38 particles with the Gaussian core exp(−2r²) in a periodic 3D cell

38 identical classical particles lie in a periodic cell of volume 38, which is the primitive cell of a bcc lattice. They and their images interact by v(r) = exp(−2r²). Enclose e₀, the least value of the energy per particle e.

Bounds are rounded outwards (lower ones down, upper ones up). Gaps come from the printed bounds.

The edges are 3.668, 3.668, 3.668, and the wave exp(2πik·x) with indices (n₁ n₂ n₃) has k² = q/8.971, where q = n₁² + n₂² + n₃² + n₁n₂ + n₁n₃ + n₂n₃. Take Ewald's split v = s + w with w = v and s = 0, as this Gaussian is wide, and let a hat denote the Fourier transform. Then e = b + ½ Σ s(r) + ½ Σ m ŵ(k). The first sum is over a particle's partners and images, averaged over particles, and the second over k ≠ 0, with m = |Σ exp(2πik·x)|²/1444. The constant is b = [ŵ(0) − w(0)]/2 = 0.48435. Both sums are nonnegative, so e₀ ≥ 0.4843.

A Bravais lattice fits if its reciprocal basis has integer indices with determinant ±38. The best found are:
basis | q | first three r (partners) | ½ Σ m ŵ | e, at most
(3 1 −1) (3 −3 1) (2 1 −4) | 10, 10, 11 | 1.022 (2), 1.081 (2), 1.142 (2) | 0.0265 | 0.5109
(2 −3 −1) (2 1 1) (1 1 −4) | 9, 11, 11 | 1.016 (2), 1.038 (2), 1.119 (2) | 0.0290 | 0.5134
(2 −3 2) (1 −3 −1) (4 −1 −2) | 9, 10, 11 | 1.003 (2), 1.016 (2), 1.12 (2) | 0.0314 | 0.5158
(2 −1 −3) (1 3 −1) (3 −1 1) | 9, 10, 10 | 1.022 (2), 1.034 (2), 1.052 (2) | 0.0335 | 0.5179
None of 304 numerical descents beats the first.

Following Delsarte and Yudin, move a function g(x) = Σ g_k cos(2πk·x)/38 from the first sum to the second. Both stay nonnegative if g lies below s summed over images and g_k ≥ −ŵ(k), and the bound rises by [g₀ − g(0)]/2. Linear programs find g, and Taylor bounds on boxes prove the inequality. Gaps are relative to the 0.0266 between b and the upper bound. Unused waves have g_k = 0, so their ½ Σ m ŵ is dropped, which is listed for the best trial on the same scale. The relaxed (dual) optimum can give an unused wave an impossible m ≤ −0.002, and the first with k² < 5.5 is named.
q up to | waves | lower bound | gap | dropped | violated | seconds
3 | 42 | no gain | – | 100% | m(2 2 −2) = −0.0088 | 0.07
6 | 86 | no gain | – | 100% | m(5 −1 −2) = −0.0021 | 0.09
10 | 200 | no gain | – | 39% | m(4 1 −2) = −0.077 | 0.7
21 | 602 | 0.5066 | 16% | under 0.1% | m(5 1 −3) = −0.10 | 0.96
32 | 1060 | 0.5072 | 14% | under 0.1% | m(6 0 0) = −0.0065 | 3.4
43 | 1720 | 0.5072 | 14% | under 0.1% | m(6 3 −3) = −0.0077 | 4.7
So 0.5072 ≤ e₀ ≤ 0.5109.

Some waves of the best certificate, with m averaged over those related by symmetry (uncertified; 0 means zero within the solvers' tolerance):
indices | number | q | k | ŵ | ŵ + g_k | m, relaxed | m, trial
(1 0 0) | 12 | 1 | 0.334 | 1.14 | 1.01 | 0 | 0
(1 1 −1) | 6 | 2 | 0.472 | 0.655 | 0.557 | 0 | 0
(2 0 −1) | 24 | 3 | 0.578 | 0.378 | 0.302 | 0 | 0
(2 0 0) | 12 | 4 | 0.668 | 0.218 | 0.161 | 0 | 0
(2 1 −1) | 24 | 5 | 0.747 | 0.126 | 0.0816 | 0 | 0
(3 −1 −1) | 8 | 6 | 0.818 | 0.0726 | 0.0383 | 0 | 0
(3 0 −1) | 48 | 7 | 0.883 | 0.0419 | 0.0177 | 0 | 0
(2 2 −2) | 6 | 8 | 0.944 | 0.0242 | 0.00556 | 0 | 0
(3 0 0) | 12 | 9 | 1.002 | 0.0139 | 0.0023 | 0 | 0
(3 1 −2) | 24 | 9 | 1.002 | 0.0139 | 0.0015 | 0 | 0
(3 1 −1) | 24 | 10 | 1.056 | 0.00804 | 0 | 0.037 | 0.17
(4 −1 −1) | 24 | 11 | 1.107 | 0.00464 | 0 | 0.22 | 0.083
(4 0 −2) | 24 | 12 | 1.157 | 0.00268 | 0 | 0.11 | 0.083
(3 2 −2) | 24 | 13 | 1.204 | 0.00154 | 0 | 0.19 | 0.083
(4 0 −1) | 48 | 13 | 1.204 | 0.00154 | 1.9×10⁻⁵ | 0 | 0.042
(4 1 −2) | 48 | 15 | 1.293 | 0.000514 | 0.00052 | 0 | 0
(5 0 −2) | 48 | 19 | 1.455 | 5.69×10⁻⁵ | 0.00066 | 0 | 0.042
Over all waves, and from unrounded values, the trial's ½ Σ (ŵ + g_k) m is 24% of the gap, with 18% from (5 0 −2), and its pairs' s − g is the rest.

The infinite bcc crystal has e = 0.5079. That lies within the enclosure, so no frustration is proved.